Two-electron density-matrix bounds for HCS, (7e, 6o)

The model geometry is Cs, with these bond lengths in Å: C–S 1.56; C–H 1.10. Angle: H–C–S 133°. H is the Coulomb Hamiltonian of 7 electrons in the 6 natural orbitals of a ²A′ CASSCF/cc-pVTZ solution, with 8 inner orbitals (7 a′, 1 a″) kept full. This finite model is defined by its integrals in double precision, and its lower bounds say nothing about the continuum.

Orbitals (Cs labels; main atomic weights):
1 (a′): σ(C–H); H 1s 39%, C 2p 38%
2 (a′): in-plane π(C–S); S 3p 67%, C 2p 19%
3 (a″): π(C–S); S 3p 63%, C 2p 36%
4 (a′): in-plane π*(C–S); C 2p 57%, S 3p 27%
5 (a″): π*(C–S); C 2p 62%, S 3p 37%
6 (a′): σ*(C–H); H 1s 54%, C 2p 27%

The determinant Φ with occupations |222100⟩ and unpaired spins up lies at −435.9206 hartree. E is H's lowest doublet eigenvalue, in millihartree (mEh) from there, and −E will be called the correlation energy. How closely does each positivity condition bound E, and what does it forbid?

Energy bounds are rounded outwards (lower ones down, upper ones up). The gaps and percentages that follow come from the printed numbers, and are rounded down where marked ≥.

⟨H⟩ is linear in the one- and two-electron density matrices (the moments), so its minimum under conditions that every state obeys is a lower bound, here certified in interval arithmetic. The minimizing moments are called the optimum. With annihilators a, occupations n = a†a and their total N, ⟨B†B⟩ ≥ 0 for any linear combination B of monomials aa (D), a†a† (Q) or a†a (G). For aaa (T1) or a†aa (T2), the three-electron terms cancel in ⟨B†B + BB†⟩ ≥ 0. With S_z = S = 1/2, the sum rules are ⟨X(N↑ − 4)⟩ = ⟨X(N↓ − 3)⟩ = ⟨XS₊⟩ = 0 for X = 1 or a†a. They fix 6 ↑↑, 12 ↑↓ and 3 ↓↓ electron pairs, and 1, 6 and 3 hole pairs. The 500 distinct moments fill blocks of these sizes.
operators | A′ | A″
D, Q, ΔS_z = 0 | 20 | 16
D, Q, ΔS_z = ±1 | 7 | 8
G, ΔS_z = 0 | 40 | 32
G, ΔS_z = ±1 | 20 | 16
T1, ΔS_z = ±1/2 | 44 | 46
T1, ΔS_z = ±3/2 | 8 | 12
T2, ΔS_z = ±1/2 | 156 | 150
T2, ΔS_z = ±3/2 | 44 | 46

H couples Φ by V = 119 mEh to a function with occupations |220120⟩ that lies Δ = 577 above it, so those two alone reach about Δ/2 − √(V² + Δ²/4) = −24. Full CI (108 ²A′ functions) gives a state Ψ with the leading weights |222100⟩ 0.927, |220120⟩ 0.028, |211210⟩ 0.022, |022102⟩ 0.0065, |221110⟩ 0.0056, |121111⟩ 0.0020 and occupations 1.980, 1.970, 1.909, 1.024, 0.097, 0.020. Ψ proves E ≤ −61.3935 and is numerically exact, so a lower bound's gap to that is its own slack. Among cheaper upper bounds, CISD (45 functions) gives −57.9, CISDT (88 functions) gives −59.98 and CISDTQ (106 functions) gives −61.336, with excitations counted by orbital occupations.

In the ladder, Pauli caps each spin orbital at one electron. An eigenvalue is the least value of a condition's mean square over B with coefficients of norm 1, and the last column has those below −10⁻⁵ of the next two conditions, at each optimum.
conditions | E ≥ | gap | gap over −E | seconds | eigenvalues
D | −2726 | 2664.6065 | 4340% | 0.1 | Q −2.5, G −8.9
D+Pauli | −1876 | 1814.6065 | 2956% | 0.08 | Q −1.0, G −4.5
DQ | −168.7 | 107.3065 | 175% | 0.09 | G −0.48, T1 −0.20
DG | −71.94 | 10.5465 | 17% | 0.1 | Q −0.036, T1 −0.035
DQG | −66.33 | 4.9365 | 8.0% | 0.2 | T1 −0.0071, T2 −0.0095
DQG+T1 | −62.434 | 1.0405 | 1.7% | 0.4 | T2 −0.0015
DQG+T2 | −61.4703 | 0.0768 | 0.13% | 2.4 | T1 −0.00001
DQG+T1+T2 | −61.4697 | 0.0762 | 0.12% | 2.5 | –

D alone lets orbital 1 [σ(C–H)] hold 3.33 electrons, and Pauli closes 32% of the D gap.

The D+Pauli optimum violates Q, for example on orbitals 2 [in-plane π(C–S)] and 4 [in-plane π*(C–S)]. For B = a†₂↑a†₄↑, B†B = (1−n₂↑)(1−n₄↑) = 1 − n₂↑ − n₄↑ + n₂↑n₄↑ has the rounded mean 0.000 in Ψ, but −0.947 in that optimum. In all, Q closes 94% of the D+Pauli gap. Imposing this inequality alone gives E ≥ −1874, or 0.1% of the gain from Q. All of Q on these 2 orbitals gives E ≥ −1799, or 4.5% of that gain.

The DQ optimum violates G, for example on orbitals 2 [in-plane π(C–S)], 3 [π(C–S)], 4 [in-plane π*(C–S)] and 5 [π*(C–S)]. Take B₁ = a†₄↓a₂↓, B₂ = a†₅↑a₃↑ and B₃ = a†₃↓a₅↓.
rounded mean of | Ψ | DQ
B₁†B₁ = n₂↓(1−n₄↓) = n₂↓ − n₂↓n₄↓ | 0.967 | 0.897
B₂†B₂ = n₃↑(1−n₅↑) = n₃↑ − n₃↑n₅↑ | 0.944 | 0.876
B₃†B₃ = (1−n₃↓)n₅↓ = n₅↓ − n₃↓n₅↓ | 0.038 | 0.094
B₁†B₂ = a†₂↓a₄↓a†₅↑a₃↑ = −a†₂↓a†₅↑a₄↓a₃↑ | 0.015 | 0.006
B₁†B₃ = a†₂↓a₄↓a†₃↓a₅↓ = a†₂↓a†₃↓a₅↓a₄↓ | −0.077 | −0.283
B₂†B₃ = a†₃↑a₅↑a†₃↓a₅↓ = a†₃↑a†₃↓a₅↓a₅↑ | −0.161 | −0.275
For B = B₁ + B₂ + 3B₃, the last column gives ⟨B†B⟩ = 0.897 + 0.876 + 9×0.094 + 2×0.006 − 6×0.283 − 6×0.275 = −0.717, against 0.855 in Ψ. In all, G closes 95% of the DQ gap. Imposing this 3×3 block alone gives E ≥ −160.7, or 7.8% of the gain from G. All of G on these 4 orbitals gives E ≥ −127.0, or 41% of that gain.

The DG optimum violates Q, for example on orbitals 3 [π(C–S)] and 5 [π*(C–S)]. For B = a†₃↑a†₅↑, B†B = (1−n₃↑)(1−n₅↑) = 1 − n₃↑ − n₅↑ + n₃↑n₅↑ has the rounded mean 0.000 in Ψ, but −0.010 in that optimum. In all, Q closes 53% of the DG gap. Imposing this inequality alone gives E ≥ −71.45, or 8.7% of the gain from Q. All of Q on these 2 orbitals gives E ≥ −70.44, or 27% of that gain.

The DQG optimum violates T1, for example on orbitals 1 [σ(C–H)], 5 [π*(C–S)] and 6 [σ*(C–H)]. For B = a₆↓a₅↓a₁↓ (braces are anticommutators), {B†, B} = n₁↓n₅↓n₆↓ + (1−n₁↓)(1−n₅↓)(1−n₆↓) = 1 − n₁↓ − n₅↓ − n₆↓ + n₁↓n₅↓ + n₁↓n₆↓ + n₅↓n₆↓ has the mean 0.0007 in Ψ, but −0.0015 in that optimum. In all, T1 closes 79% of the DQG gap. Imposing this inequality alone gives E ≥ −66.28, or 1.3% of the gain from T1. All of T1 on these 3 orbitals gives E ≥ −66.20, or 3.3% of that gain.

The DQG optimum violates T2, for example on orbitals 1 [σ(C–H)], 4 [in-plane π*(C–S)] and 5 [π*(C–S)]. Take B₁ = a†₄↑a₅↓a₁↓ and B₂ = a†₁↑a₅↓a₁↓.
rounded mean of | Ψ | DQG
{B₁†, B₁} = n₁↓(1−n₄↑)n₅↓ + (1−n₁↓)n₄↑(1−n₅↓) = n₄↑ − n₁↓n₄↑ + n₁↓n₅↓ − n₄↑n₅↓ | 0.0095 | 0.0038
{B₂†, B₂} = (1−n₁↑)n₁↓n₅↓ + n₁↑(1−n₁↓)(1−n₅↓) | 0.0028 | −0.0003
{B₁†, B₂} = −[n₁↓n₅↓ − (1−n₁↓)(1−n₅↓)]a†₁↑a₄↑ = (1 − n₁↓ − n₅↓)a†₁↑a₄↑ | 0.0026 | 0.0038
The last column's −0.0003 for B₂ is already impossible, and the cross term makes it worse. For B = B₁ − B₂, ⟨B†B + BB†⟩ = 0.0038 − 0.0003 − 2×0.0038 = −0.0041, against 0.0071 in Ψ. In all, T2 closes 98% of the DQG gap. Imposing this 2×2 block alone gives E ≥ −66.30, or 0.6% of the gain from T2. All of T2 on these 3 orbitals gives E ≥ −66.27, or 1.2% of that gain.

T2 closes 93% of the DQG+T1 gap. Its eigenvalue −0.0015 at that optimum belongs to B = 0.45 a†₃↓a₄↓a₃↑ + 0.40 a†₅↓a₅↑a₄↓ + 0.26 a†₂↓a₅↓a₃↑ − 0.26 a†₃↑a₅↑a₄↑ − 0.20 a†₃↓a₅↑a₂↓ + …

The optima's moments, here and above, are uncertified. In this selection, n with no arrow counts both spins, and S is an orbital's spin.
rounded mean of | Ψ | DQG+T1+T2 | DQG+T1 | DQG | DQ
n₁ | 1.980 | 1.980 | 1.979 | 1.977 | 1.917
n₂ | 1.970 | 1.970 | 1.968 | 1.965 | 1.890
n₃ | 1.909 | 1.909 | 1.907 | 1.903 | 1.819
n₄ | 1.024 | 1.025 | 1.025 | 1.023 | 1.074
n₅ | 0.097 | 0.097 | 0.100 | 0.109 | 0.218
n₆ | 0.020 | 0.020 | 0.020 | 0.023 | 0.082
a†₅↑a†₅↓a₃↓a₃↑ | −0.161 | −0.161 | −0.163 | −0.165 | −0.275
a†₆↑a†₆↓a₁↓a₁↑ | −0.083 | −0.083 | −0.083 | −0.090 | −0.183
a†₅↑a†₅↓a₂↓a₂↑ | −0.032 | −0.031 | −0.033 | −0.035 | −0.033
S₃·S₅ | −0.015 | −0.015 | −0.015 | −0.015 | −0.002
S₂·S₃ | −0.007 | −0.007 | −0.007 | −0.008 | 0.002

So −61.4697 ≤ E ≤ −61.3935. CISD provably holds at least 57.9/66.33 ≥ 87.2% of the correlation energy by DQG, and 57.9/61.4697 ≥ 94.1% by DQG+T1+T2.